Sturmian bounds for H₈⁷⁺ as a piece of the diamond lattice

Nuclei 1–8, each of charge 1, are fixed at (0,0,3), (0,2,1), (1,1,2), (1,3,0), (2,0,1), (2,2,3), (3,1,0) and (3,3,2), in units of 2/√3. An electron in ℝ³, at distances r₁, …, r₈ from them, has H = −½Δ − 1/r₁ − … − 1/r₈ in atomic units. We enclose its ground energy E.

Bounds are rounded outwards (lower ones down, upper ones up), and the ratios Mv/v up for E's lower bound and down for its upper one. Gaps and percentages of −E come from the printed bounds.

The point group C₃v makes the sites within {2,5,6} and {4,7,8} equivalent. The table gives the distances Rᵢⱼ, the potential of the other charges Zⱼ, and ⟨H⟩ (rounded up) in each nucleus's own 1s orbital. Distances, overlaps and matrices are shown rounded, but used unrounded.
site | to 1 | to 2 | to 3 | to 4 | to 5 | to 6 | to 7 | to 8 | Σ Zⱼ/Rᵢⱼ | 1s energy
1 | 0 | 3.27 | 2 | 5.03 | 3.27 | 3.27 | 5.03 | 5.03 | 2.01 | −2.48
2 | 3.27 | 0 | 2 | 2 | 3.27 | 3.27 | 3.83 | 3.83 | 2.44 | −2.87
3 | 2 | 2 | 0 | 3.27 | 2 | 2 | 3.27 | 3.27 | 2.92 | −3.30
4 | 5.03 | 2 | 3.27 | 0 | 3.83 | 3.83 | 3.27 | 3.27 | 2.14 | −2.60
Site 3 gives E ≤ −3.30, and merging all 8 units of charge gives E ≥ −32.

In the inner product of −½Δ + k²/2, k/rᵢ = Σₙ Pᵢₙ/n, where Pᵢₙ projects on the n² Sturmians of shell n about site i (hydrogen orbitals, all with exponent k). So H ≥ −k²/2 exactly when K = Σ ZᵢPᵢₙ/n is at most k (Birman–Schwinger). Past shell N, replacing 1/n by 1/(N+1) raises K and gives a lower bound on E, while replacing it by 0 gives an upper bound. As Σₙ Pᵢₙ = 1, either leaves a finite matrix.

For N = 1, K ≤ 4 + ½Σ ZᵢPᵢ₁, and that sum's nonzero eigenvalues are those of Mᵢⱼ = S(Rᵢⱼ)Zⱼ, with the overlap S(R) = (1+kR)e^(−kR). For a positive v, the top one lies between the least and greatest (Mv)ᵢ/vᵢ (Collatz–Wielandt). At k = 4.6, S(2) = 0.0010 and the rest are under 0.0005. With v = 1 the greatest ratio is 1.005. So K ≤ 4 + 1.005/2 ≤ 4.6, and E ≥ −10.58.
For the upper bound, K ≥ Σ ZᵢPᵢ₁. At k = 1.5, S(2) = 0.199, S(3.27) = 0.044, S(3.83) = 0.022 and S(5.03) = 0.0045. Here are M, with its columns summed over equivalent sites, and a v:
M | 1 | 2,5,6 | 3 | 4,7,8 | v | Mv/v
1 | 1 | 0.132 | 0.199 | 0.013 | 1 | 1.874
2 | 0.044 | 1.088 | 0.199 | 0.242 | 2 | 1.529
3 | 0.199 | 0.597 | 1 | 0.132 | 3 | 1.508
4 | 0.004 | 0.242 | 0.044 | 1.088 | 1 | 1.708
So K reaches 1.508 ≥ 1.5, and E ≤ −1.125.

More shells, with k tuned, give these bounds in interval arithmetic. Only functions invariant under C₃v are needed, as the ground state is positive.
N | functions | tail 8/(N+1) | lower | upper | gap/(−E) | time
1 | 4 | 4 | −10.2 | −1.1 | 264% | 20 ms
2 | 14 | 8/3 | −5.62 | −1.76 | 112% | 20 ms
3 | 32 | 2 | −4.07 | −2.38 | 49% | 20 ms
4 | 62 | 8/5 | −3.63 | −2.90 | 21% | 20 ms
6 | 166 | 8/7 | −3.478 | −3.384 | 2.7% | 40 ms
8 | 348 | 8/9 | −3.461 | −3.432 | 0.84% | 90 ms
12 | 1028 | 8/13 | −3.4529 | −3.4449 | 0.23% | 0.9 s
15 | 1900 | 1/2 | −3.4516 | −3.4475 | 0.12% | 3.1 s
From N = 8 to 15 the gap falls like N^−3.1. The upper bound passes site 3's −3.30 by N = 6. An uncertified Ritz calculation in 380 Gaussians gives −3.4500.

A cut only misprices the weight beyond it. Here, uncertified, are the N = 15 trial state's weights ⟨Pᵢₙ⟩ in percent, the Gaussians' ⟨1/rᵢ⟩ = −∂E/∂Zᵢ, and the same derivative of the N = 2 lower bound.
site | n=1 | 2 | 3 | 4 | 5 | 6 | 7 | n>7 | ⟨1/rᵢ⟩ | at N=2
1 | 1.3 | 5.9 | 19.3 | 33.6 | 27.0 | 8.7 | 1.5 | 2.7 | 0.409 | 1.26
2 | 6.4 | 15.0 | 27.9 | 31.1 | 14.9 | 2.0 | 0.8 | 1.9 | 0.536 | 1.38
3 | 39.5 | 35.3 | 16.8 | 6.0 | 1.6 | 0.2 | 0.1 | 0.5 | 1.00 | 2.03
4 | 0.8 | 3.3 | 10.8 | 23.1 | 29.5 | 20.8 | 6.7 | 5.0 | 0.350 | 1.14
So ⟨−½Δ⟩ ≈ −3.450 + 0.409 + 3×0.536 + 1.00 + 3×0.350 ≈ 0.62. Cutting only some sites from 8 shells to 2 drops the lower bound from −3.461 to −4.252 for {4,7,8} (23% of −E), −3.808 for {2,5,6} (10%), −3.619 for {1} (4.6%) and −3.480 for {3} (0.55%).

Taking one nucleus away, with the others fixed, releases its repulsion less the rise in E:
removed | N | new E | repulsion lost | net energy released
1 | 13 | [−3.0762, −3.0707] | [2.0145, 2.0146] | [1.6336, 1.6433]
2 | 9 | [−3.000, −2.981] | [2.4407, 2.4408] | [1.970, 1.994]
3 | 13 | [−2.7332, −2.7271] | [2.9185, 2.9186] | [2.194, 2.205]
4 | 9 | [−3.127, −3.110] | [2.1394, 2.1395] | [1.797, 1.819]
Losing nucleus 3 provably releases most among these.